A particle in a convex octagon

The vertices are A(5, 0), B(6, 0), C(9, 1), D(8, 5), E(6, 6), F(3, 6), G(0, 3) and H(0, 1). Bound the lowest eigenvalue λ of the continuum −∇² with hard walls.

Bounds are rounded outwards (lower ones down, upper ones up), and mean energies are rounded up. Gaps and errors come from the printed bounds.

Each side has a linear function d that vanishes on it, and a point's distance from it is d/|∇d|.

side | function | length | value at (5, 3) | length/distance
AB | d₁ = y | 1 | 3 | 1/3
BC | d₂ = 3y + 6 − x | √10 | 10 | 1
CD | d₃ = 37 − 4x − y | √17 | 14 | 17/14
DE | d₄ = 18 − x − 2y | √5 | 7 | 5/7
EF | d₅ = 6 − y | 3 | 3 | 1
FG | d₆ = x + 3 − y | 3√2 | 5 | 6/5
GH | d₇ = x | 2 | 5 | 2/5
HA | d₈ = x + 5y − 5 | √26 | 15 | 26/15

The area is S = 41.5, the perimeter P = 24.863, and the last column adds up to Q = 7.5952. As d₄ + 3d₅ + d₈ = 31, the inradius is R ≤ 31/(√5 + 3 + √26) ≤ 3.000. With j = 2.4048255… the first zero of J₀, the classical inequalities for convex regions give:

name | inequality | bound
Hersch | λ ≥ (π/2R)² | 0.2741
Makai | λ ≥ (πP/4S)² | 0.2214
Faber–Krahn | λ ≥ πj²/S | 0.4377
Pólya–Szegő | λ ≤ j²Q/2S | 0.5293
Pólya | λ ≤ (πP/2S)² | 0.8857

Next, |∇ψ|² = (∂yψ)² + (∂xψ)². The longest chords in these directions are 6×(0, 1) (between E and B) and 9×(1, 0) (between H and C). On a chord t×v, the squared derivative along v costs at least π²/t², so λ ≥ π²(1/36 + 1/81) ≥ 0.3960.

Barta's bound is the infimum of −∇²φ/φ for a positive φ. With φ = d₁^0.2 d₂^0.3 d₃^0.9 d₄^0.1 d₅^0.9 d₆^0.1 d₇^0.9 d₈^0.7 that ratio is

0.16/d₁² + 2.1/d₂² + 1.53/d₃² + 0.45/d₄² + 0.09/d₅² + 0.18/d₆² + 0.09/d₇² + 5.46/d₈² − 0.36/(d₁d₂) + 0.36/(d₁d₃) + 0.08/(d₁d₄) + 0.36/(d₁d₅) + 0.04/(d₁d₆) − 1.4/(d₁d₈) − 0.54/(d₂d₃) + 0.3/(d₂d₄) + 1.62/(d₂d₅) + 0.24/(d₂d₆) + 0.54/(d₂d₇) − 5.88/(d₂d₈) − 1.08/(d₃d₄) − 1.62/(d₃d₅) + 0.54/(d₃d₆) + 6.48/(d₃d₇) + 11.34/(d₃d₈) − 0.36/(d₄d₅) − 0.02/(d₄d₆) + 0.18/(d₄d₇) + 1.54/(d₄d₈) − 0.18/(d₅d₆) + 6.3/(d₅d₈) − 0.18/(d₆d₇) + 0.56/(d₆d₈) − 1.26/(d₇d₈).

Exact Bernstein coefficients on 36 triangles show it to be at least 0.356. At (4.4, 3.2), where d = (3.2, 11.2, 16.2, 7.2, 2.8, 4.2, 4.4, 15.4), it is 0.3572. This bound is below Faber–Krahn's.

Crouzeix–Raviart elements prove λ₂ ≥ 1.00, so Temple's bound is mean − variance/(1.00 − mean). The trial states are d₁d₂d₃d₄d₅d₆d₇d₈ times a polynomial. The mean energy and variance below belong to the polynomial that is best for Temple, and Rayleigh's upper bound has its own.

degree | terms | mean | variance | Temple | Rayleigh | gap/Rayleigh | time
0 | 1 | 0.5622 | 0.261 | no bound | 0.5622 | – | 6 ms
1 | 3 | 0.5650 | 0.258 | no bound | 0.5617 | – | 7 ms
2 | 6 | 0.5312 | 0.2243 | 0.0527 | 0.5109 | 90% | 9 ms
4 | 15 | 0.5296 | 0.1762 | 0.1550 | 0.4954 | 69% | 10 ms
6 | 28 | 0.5405 | 0.14064 | 0.2344 | 0.4899 | 52% | 20 ms
8 | 45 | 0.5572 | 0.11985 | 0.2865 | 0.4874 | 41% | 40 ms

Lehmann–Goerisch with 1031 quintic finite-element functions gives 0.4844336 ≤ λ ≤ 0.4844345. Measured from the latter, Temple's error at degree 8 is about 67 times Rayleigh's. At A, with 168.7°, ψ grows as r^1.07, but these polynomials as r².